Bosons with pair hopping on the square lattice at filling 1

Each site of the infinite square lattice holds any number of bosons, n = b†b. A site has 4 neighbours.
H = −Σ_⟨ij⟩ K_ij + Σ u_i, with K_ij = b_i†b_j + (3/2)b_i†²b_j² + h.c. and u = 20n(n − 1).
Bound e, the lowest energy per site at mean density ⟨n⟩ = 1.

Bounds and percentage ranges are rounded outwards (lower ends down, upper ends up). Gaps and other percentages come from the printed numbers.

Anderson's bound writes H as a sum of overlapping cluster Hamiltonians h, each at least its lowest level. A chemical potential handles the density: replacing u by v = u − 2n shifts e by −2. Each h conserves N = Σ n, so small N can be diagonalized (levels at or near the minimum are rounded down, to certified floors). For the tail of large N, h is bounded by a sum of one-site floors, since K_ij ≤ κ_i + κ_j with κ = −½n + (3/2)n².
A bond has h = −K₁₂ + ¼(v₁ + v₂). On |1, 1⟩, |2, 0⟩ (symmetrized) it is [−1, −2; −2, 6]. For N = 0…2 the lowest levels are 0, −1.5, −1.5312. For whole n the floor is 3.5n² − 5n ≥ 5n − 6.5 on each end, so h ≥ 5N − 13, which is at least 2 from N = 3 on. So e ≥ 2 + 2 × (−1.5312) ≥ −1.063.

For the star of bonds around a site, let h be 0.8u − 13.64n at the centre, plus the mean of 0.2u − 0.4n − 2K over its 4 neighbours. For N = 0…8 the lowest levels are 0, −13.713, −14.012, −14.231, −14.354, −14.354, −13.092, −11.68, −10.051, and none is below −8.120 from there to N = 15. For whole n the floor is 13n² − 28.64n ≥ n − 16.64 on the centre and 0.25n² − 0.85n ≥ n − 3.4 on each of 4 tips, so h ≥ N − 30.24, which is at least −14.24 from N = 16 on. The stars add up to H with u replaced by u − 14.04n, so e ≥ 14.04 − 14.354 ≥ −0.314.

Trial states bound e from above. The best Gutzwiller product of one-site states that was found has n = 1. On-site energy 0 and hopping 0 give e ≤ 0.000. Products of clusters of 2 sites, holding 1/4 of the bonds, give −0.053. Those of 4 sites, holding 1/2 of the bonds, give −0.109. A pair gas starts from n = 1 everywhere, with energy 0. Exciting a bond to (|2, 0⟩ + |0, 2⟩)/√2 costs Δ = 40, with matrix element τ = 2. Let ψ be the square root of a distribution that excites disjoint bonds with weight y² each, y = 0.049. As ψ ≥ 0 and no off-diagonal element of H is positive, other hops can be dropped, and a bond that is excited with probability w adds at most w(Δ − 2τ/y). The monomer–dimer recursion gives w ≥ 0.002361. With 2 bonds per site that adds at most −0.196, so e ≤ −0.196.

In the table, a cluster's bonds first have equal weights within a class, each with its share of its ends. Then each u, n and bond gets its own weight. The chemical potential is optimized for every entry. Sectors up to the listed N are certified one by one, on symmetric states, which hold the lowest level by Perron–Frobenius. A double star is a bond and every bond that touches it. 'With all neighbours' adds every adjacent site, and all bonds among them. An asterisk means that the tail's floor is reached, so a higher N could do better. The stars worked out above go to a higher N than their row, and prove more. Gaps from the reweighted bounds to −0.196 are relative to T = 0.385, the size of the retained hopping energy in the pair gas.
clusters | sites | N ≤ | states in the largest sector | e ≥ (equal) | e ≥ (reweighted) | gap | seconds
bonds | 2 | 24 | 13 | −1.063 | −1.063 | 225% | 0.07
4-rings | 4 | 8 | 29 | −0.511 | −0.511 | 82% | 0.04
stars | 5 | 14 | 241 | −0.403 | −0.315 | 31% | 0.7
two 4-rings on one bond | 6 | 17 | 6666 | −0.412 | −0.349 | 40% | 4
double stars | 8 | 22 | 44658 | −0.369 | −0.275* | 21% | 47
bonds with all neighbours | 8 | 17 | 88605 | −0.361 | −0.272* | 20% | 83

For the bonds with all neighbours, leaving the weights of n, of u or of the bonds unoptimized gives −0.321, −0.348 or −0.342. With all weights free, also making equivalent sites agree on every P(n) up to n = 4 gives −0.267. Thus −0.267 ≤ e ≤ −0.196, and the Gutzwiller bound is too high by 50% to 70% of T.

With the hopping scaled by s, using reweighted stars (the Gutzwiller bound stays at 0):
s | e ≥
1/4 | −0.014
1/2 | −0.061
3/4 | −0.153 (limited by the tail)
5/4 | −0.593
As e is concave in s, the true hopping energy at s = 1 is at least (−0.593 + 0.196)/0.25 = −1.588 and at most (−0.196 + 0.061)/0.5 = −0.27.